Torsional levels of 1-chloropropane

Let φ be the Cl–C–C–C dihedral angle of 1-chloropropane (SMILES CCCCl). In cm⁻¹, on 2π-periodic functions,

H = −(d/dφ)F(d/dφ) + V, F = 1.42 + 0.31 cos φ + 0.23 cos 2φ + 0.08 cos 3φ,
V = 812 + 201 cos φ + 195 cos 2φ + 796 cos 3φ + 4 cos 4φ.

V was fitted to MP2/def2-TZVP energies along a relaxed scan (rms error 7 cm⁻¹), and F to the inverse reduced moment of inertia; the rounded numbers define H. Let E₀ < E₁ < … be the levels whose states are even in φ. Bound the ground level E₀ and the spacings above it, and find what they prove about the shape of 1-chloropropane. All claims are about this model, not about experiment.

Bounds, including derived ones, the tabulated min U and any figure marked "at least" or "at most", are rounded outwards (lower ones down, upper ones up). Percentages come from the printed numbers.

Between 0° and 180°, V peaks at 0° (2008.0) and 121° (1409.7). The well at 64° has V = 0.446 and V″ = 7425.41, so its harmonic quantum is √(2·1.33796·7425.41) = 140.960 and its harmonic ground level 70.926. The well at 180° has V = 14.000 and V″ = 6521.00, so its harmonic quantum is √(2·1.26000·6521.00) = 128.191 and its harmonic ground level 78.096.

For any S(φ), Barta's inequality with exp S gives E₀ ≥ min U, where U = V − (FS′)′ − FS′². A cosine series S makes U a polynomial in cos φ, whose minimum is checked by Sturm's theorem.

S = 2 cos φ − cos 2φ gives U ≈ 807.0 + 208.3 cos φ + 192.1 cos 2φ + 790.8 cos 3φ + 6.0 cos 4φ − 0.5 cos 5φ + 0.1 cos 6φ + 0.1 cos 7φ, with the minima 4.7 at 64° and 6.4 at 180°.

S = −1.06 cos φ − 1.664 cos 2φ − 5.317 cos 3φ gives a U with the minima 67.24 at 51°, 67.22 at 67° and 67.24 at 180°.

S = 2.796 cos φ − 2.437 cos 2φ − 5.322 cos 3φ + 0.5414 cos 4φ gives a U with the minima 69.46 at 58°, 69.45 at 70° and 69.46 at 180°.

cosines in S | best min U found | distance to the upper bound 70.517176, relative to the zero-point energy 70.1 | time
1 | 0.4 | 100% | 60 ms
2 | 4.7 | 94% | 70 ms
3 | 67.2 | 4.7% | 100 ms
4 | 69.4 | 1.6% | 200 ms
6 | 70.472 | 0.064% | 300 ms
8 | 70.5139 | 0.0047% | 600 ms
12 | 70.51704 | 0.00019% | 2.2 s

Excited levels need another argument. Keep cos mφ for m ≤ M. Within the omitted waves H ≥ 1.18m², and only the first 4 of them couple back, so a finite matrix bounds every level from below. That floor passes E₁ only from m ≈ √(77.39/1.18) = 8.1. The upper ends are Ritz values, and the results after this table use M = 42. Rows that would repeat the one above are left out.

M | E₀ | E₁ | time
6 | [−195, 133] | [−130, 155] | 8 ms
12 | [−72, 78] | [8, 84] | 9 ms
18 | [67.5, 70.9] | [76.68, 77.59] | 20 ms
24 | [70.508, 70.522] | [77.3893, 77.3936] | 20 ms
30 | [70.517161, 70.517191] | [77.391820, 77.391830] | 30 ms
36 | [70.517175, 70.517176] | [77.391824, 77.391825] | 20 ms

In this table Barta's bound with 4 cosines is passed at M = 24. The lowest harmonic level, 70.926, is too high by at least 0.40.

With E₁ in [77.391824, 77.391825], the spacing E₁ − E₀ is 6.8746 to 6.8747. The same truncation works in the other sector, where the bounds are subtracted before rounding. Among sin mφ, the lowest level is at most 4×10⁻⁹ above E₀. E₀ is about 1339.2 below the lowest peak, at 121°.

Which levels belong to the well at 180°? A Ritz vector's residual, over the certified distance to the neighbouring levels, bounds the error in any probability (Davis–Kahan), here by 4×10⁻⁵. The weights from 121° to 180°, with its symmetric images, are:

level | energy | weight
E₀ | [70.517175, 70.517176] | ≤ 0.001
E₁ | [77.391824, 77.391825] | ≥ 0.999

So E₁ is the first of these levels to lie mostly in that range, and it is below the well's rim, 1409.7. That conformer of 1-chloropropane is 6.8746 to 6.8747 cm⁻¹ above the ground level. Against the well at 64°, the minima alone would say 13.55, and the harmonic levels 7.17.

Gaps and ratios use the printed bounds unless stated. Intermediate decimals and uncertified values are each rounded from full precision, but the harmonic levels and the differences between wells use the printed ones.